Lowest level of a polyomino of 13 squares with free, attractive and repulsive walls

· A · B ·
C D E F ·
G H I J K
L M · · ·

In the union of these 13 unit squares, a particle has the energy ∫|∇ψ|² + ∮αψ², so that ∂ψ/∂n + αψ = 0 on the boundary. Here α = 5 along the left of B; α = −1 along the left of CGL, the bottom of LM and the top of B; and α = 0 (free, or Neumann) on every other wall. Bound the lowest eigenvalue λ, in the continuum, and decide its sign. Also bound s = ∫ψ² over the walls with α = −1, for the normalized ground state.

Bounds are rounded outwards (lower ones down, upper ones up). Gaps and the bounds on s come from the printed numbers.

A constant ψ gives λ ≤ (5×1 − 1×6)/13 = −1/13. Along a straight run of squares, the energy per unit probability is at least the lowest level of an interval with the same length and end coefficients.

direction | runs | length | α at the ends | level ≥
along x | A | 1 | 0, 0 | 0
along x | B | 1 | 0, 5 | 1.7261
along x | CDEF | 4 | −1, 0 | −1.0014
along x | GHIJK | 5 | −1, 0 | −1.0002
along x | LM | 2 | −1, 0 | −1.0665
along y | ADHM | 4 | −1, 0 | −1.0014
along y | BFJ, CGL | 3 | −1, 0 | −1.0097
along y | EI | 2 | 0, 0 | 0
along y | K | 1 | 0, 0 | 0

No square's two runs are cheaper than L's, so slicing gives λ ≥ −2.0762.

From above, try a piecewise bilinear ψ with these corner values:

 ·  0  0  0  0  ·
 2  0  0  0  0  ·
 3  1  0  0  0  0
 7  3  1  0  0  0
20  8  5  ·  ·  ·

Summed over A to M, ∫|∇ψ|² = (0 + 0 + 30 + 4 + 0 + 0 + 112 + 28 + 4 + 0 + 0 + 934 + 160)/6 = 212 and ∫ψ² = (0 + 0 + 96 + 4 + 0 + 0 + 496 + 70 + 4 + 0 + 0 + 3700 + 730)/36 = 425/3. The integral of ψ² is 480 where α = −1 and 0 where α = 5. So λ ≤ −804/425 ≤ −1.891.

Hersch's method gives each shared edge its own number p, and adds p∫ψ² over that edge to the energy on one side and −p∫ψ² on the other, which changes nothing in total. Each square then separates into intervals with these Robin coefficients at their ends (α at walls), and λ is at least the lowest square's level. The table gives each interval's two coefficients and its ground state, with rounded constants and coordinates measured within the square, and adds up the exact levels, each rounded down.

square | x ends: ground state | y ends: ground state | level ≥
A | (0, 0): 1 | (−1.281, 0): cosh(1.43(1−y)) | −2.0593
B | (5, 0): cos(1.31(1−x)) | (−1.713, −1): cosh(1.95(1−y) − 0.57) | 1.7261 − 3.7857 = −2.0596
C | (−1, 1.213): sinh(0.968(1−x) + 1.1) | (−0.833, 0): cosh(1.06(1−y)) | −0.9373 − 1.1240 = −2.0613
D | (−1.213, 0.87): cosh(1.25(1−x) + 0.86) | (−0.814, 1.281): sinh(0.707(1−y) + 0.62) | −1.5606 − 0.5004 = −2.0610
E | (−0.87, 1.545): sinh(0.741(1−x) + 0.52) | (−1.035, 0): cosh(1.23(1−y)) | −0.5498 − 1.5101 = −2.0599
F | (−1.545, 0): cosh(1.66(1−x)) | (−0.241, 1.713): sin(0.836(1−y) + 0.45) | −2.7581 + 0.6990 = −2.0591
G | (−1, 0.862): cosh(1.02(1−x) + 1.2) | (−0.982, 0.833): cosh(1.01(1−y) + 1.2) | −1.0451 − 1.0143 = −2.0594
H | (−0.862, 1.672): sinh(0.707(1−x) + 0.45) | (−1.206, 0.814): cosh(1.25(1−y) + 0.78) | −0.5005 − 1.5590 = −2.0595
I | (−1.672, 1.499): cosh(1.68(1−x) + 1.4) | (0, 1.035): cos(0.871y) | −2.8177 + 0.7588 = −2.0589
J | (−1.499, 1.281): cosh(1.51(1−x) + 1.2) | (0, 0.241): cos(0.472y) | −2.2834 + 0.2228 = −2.0606
K | (−1.281, 0): cosh(1.43(1−x)) | (0, 0): 1 | −2.0593
L | (−1, 0.831): cosh(1.03(1−x) + 1.1) | (−1, 0.982): cosh(1.00(1−y) + 2.3) | −1.0557 − 1.0057 = −2.0614
M | (−0.831, 0): cosh(1.06(1−x)) | (−1, 1.206): sinh(0.969(1−y) + 1.1) | −1.1204 − 0.9393 = −2.0597

Hence λ ≥ −2.0614, set by L. Subdividing tightens this. Each row below uses the optimal p on its grid for the lower bound, and Rayleigh–Ritz with piecewise biquadratic functions for the upper one. The best trial state's kinetic energy is 1.86. Graded parts grow as 1:3:5:… from both ends.

parts per side | numbers p | functions | lower | upper | gap/kinetic energy | time
1 | 16 | 73 | −2.0609 | −2.0544 | 0.35% | 8 ms
2 equal | 84 | 249 | −2.0593 | −2.0573 | 0.11% | 20 ms
4 graded | 376 | 913 | −2.05831 | −2.05776 | 0.030% | 40 ms
8 graded | 1584 | 3489 | −2.05799 | −2.05785 | 0.0075% | 0.1 s
16 graded | 6496 | 13633 | −2.057901 | −2.057866 | 0.0019% | 0.7 s

The attraction pulls λ below zero, which the constant trial state is the first to prove.

If α = −1 is changed to β, the old ground state shows that the new level is at most −2.057866 + (β + 1)s.

β | lower | upper | hence
−1.5 | −4.5208 | −4.5207 | s ≤ 4.93
−1.1 | −2.4693 | −2.4691 | s ≤ 4.12
−0.9 | −1.6862 | −1.6861 | s ≥ 3.71
−0.5 | −0.57468 | −0.57455 | s ≥ 2.96

The best biquadratic trial state has s = 3.91, with 51.0% along the bottom of LM, 49.0% along the left of CGL and <0.1% along the top of B.